Certified bond orders and spin densities of a seven-site cluster with 12 bonds in the Hubbard model

The seven sites have one orbital each, and the 12 bonds are 1–2–…–7, 1–4, 1–7, 2–5, 2–7, 3–5 and 4–7. The Hamiltonian is H = −t Σ hᵢⱼ + U Σ nᵢ↑nᵢ↓, where hᵢⱼ = Σσ (c†ᵢσ cⱼσ + h.c.) hops along a bond. Here t = 1 and U = 2, so energies are in units of t.

Consider the lowest state of this finite lattice model with seven electrons and total spin S = Sᶻ = 1/2, or the equal mixture if there are several. We bound its expectation values of 12 local operators X, such as h₁₇, Sᶻ₂, n₂↑n₂↓ and S₁·S₇. A bond's order is ⟨hᵢⱼ⟩/2.

Bounds are rounded outwards (lower ones down, upper ones up). Ratios and percentages come from the printed numbers.

The one-electron levels are −3.552, −1, −0.569, 0, 1, 1.527 and 2.593, so seven free electrons leave an open shell, with one in the orbital at 0. Site by site, the frontier orbital is (0, 0.71, 0, −0.71, 0, 0, 0) at 0. A Lanczos vector of spin 1/2 over 1225 determinants shows that the lowest doublet has ⟨H⟩ ≤ −7.2719, against −6.9530 for the best determinant found, a correlation energy of 0.3189. So that doublet's ⟨X⟩ lies between the least and greatest values over all moments that obey its ceiling on ⟨H⟩, make ⟨A†B⟩ a positive semidefinite matrix, and have ⟨A†Z⟩ = 0 for Z = Σnᵢ − 7 and the total Sᶻ − 1/2 and S⁺. They are also invariant under the four permutations of the sites that preserve H. A and B run over 1, cᵢσ, nᵢ, nᵢ↑nᵢ↓, cᵢ↑cᵢ↓ and the spins Sᵢ and the families below, together with adjoints, spin-rotated images and i ↔ j.

level | added | moments | ⟨H⟩ ≥ | room under the ceiling | room/correlation energy | seconds for all X
1 | nᵢ↓cᵢ↑ on the 7 sites | 187 | −7.6454 | 0.3735 | 117% | 1.6
2 | Sᶻᵢcⱼ↑ + S⁻ᵢcⱼ↓ on the 12 bonds | 490 | −7.3870 | 0.1151 | 36% | 8.2
3 | Sᶻᵢcₖ↑ + S⁻ᵢcₖ↓ on the 9 pairs i, k two bonds apart; c†c and cc on all 21 pairs (the D, Q and G conditions); nᵢcⱼ↑ on the 12 bonds | 1731 | −7.2940 | 0.0221 | 6.9% | 150
4 | stationarity conditions, ⟨[H, A†B]⟩ = 0, true of any eigenstate, for A and B of the form cᵢ↑ or nᵢ↓cᵢ↑ | 1745 | −7.2928 | 0.0209 | 6.6% | 130

Each end of each interval on ⟨X⟩ has its own verified certificate.

X | free electrons | level 1 | level 2 | level 3 | level 4 | symmetry-averaged trial state
h₁₂ | 0.833 | [0.52, 0.95] | [0.68, 0.91] | [0.7735, 0.8608] | [0.8040, 0.8315] | 0.8233
h₁₇ | 1.313 | [0.63, 1.49] | [0.93, 1.36] | [1.083, 1.256] | [1.140, 1.201] | 1.183
h₂₅ | 0.514 | [0.22, 0.76] | [0.33, 0.65] | [0.411, 0.546] | [0.462, 0.496] | 0.477
h₅₆ | 1.114 | [0.52, 1.33] | [0.88, 1.27] | [1.067, 1.204] | [1.111, 1.157] | 1.147
h₁₇ − h₂₅ | 0.799 | [0.05, 1.11] | [0.38, 0.94] | [0.575, 0.807] | [0.655, 0.732] | 0.706
Sᶻ₁ | 0.000 | [−0.22, 0.25] | [−0.16, 0.14] | [−0.058, 0.013] | [−0.041, −0.008] | −0.026
Sᶻ₂ | 0.250 | [−0.09, 0.33] | [0.123, 0.312] | [0.2522, 0.2825] | [0.2544, 0.2746] | 0.2715
Sᶻ₅ | 0.000 | [−0.21, 0.24] | [−0.14, 0.15] | [−0.036, 0.041] | [−0.016, 0.019] | 0.001
n₂↑n₂↓ | 0.160 | [0.01, 0.30] | [0.067, 0.207] | [0.0954, 0.1475] | [0.1161, 0.1322] | 0.1223
n₆↑n₆↓ | 0.499 | [0.00, 0.61] | [0.12, 0.51] | [0.253, 0.417] | [0.307, 0.356] | 0.342
S₁·S₇ | −0.162 | [−0.62, 0.62] | [−0.296, −0.100] | [−0.228, −0.155] | [−0.212, −0.170] | −0.191
S₂·S₅ | −0.025 | [−0.62, 0.38] | [−0.15, 0.07] | [−0.055, 0.014] | [−0.038, −0.001] | −0.017

Level 1 proves that ⟨h₁₇⟩ > ⟨h₂₅⟩. Level 3 proves that the interaction lowers ⟨n₂↑n₂↓⟩. Level 4 proves that the interaction lowers ⟨S₁·S₇⟩ and that the spin density on site 1 is negative. Subtracting level 4's intervals of h₁₇ and h₂₅ would give [0.644, 0.739], 1.23 times as wide as bounding the difference itself. Stationarity narrows the intervals by 33% for Sᶻ₂ up to 75% for h₂₅.

A worse trial state raises the ceiling. At level 3 the interval for h₂₅ then grows like this:

ceiling raised by | room | interval | width/√room
0 | 0.0221 | [0.411, 0.546] | 0.91
0.02 | 0.0421 | [0.384, 0.571] | 0.91
0.07 | 0.0921 | [0.338, 0.612] | 0.90
0.3 | 0.3221 | [0.210, 0.716] | 0.89

From the first row to the third, the width goes as the room to the power 0.50, near the ½ expected if the least energy at fixed ⟨X⟩ is quadratic in ⟨X⟩.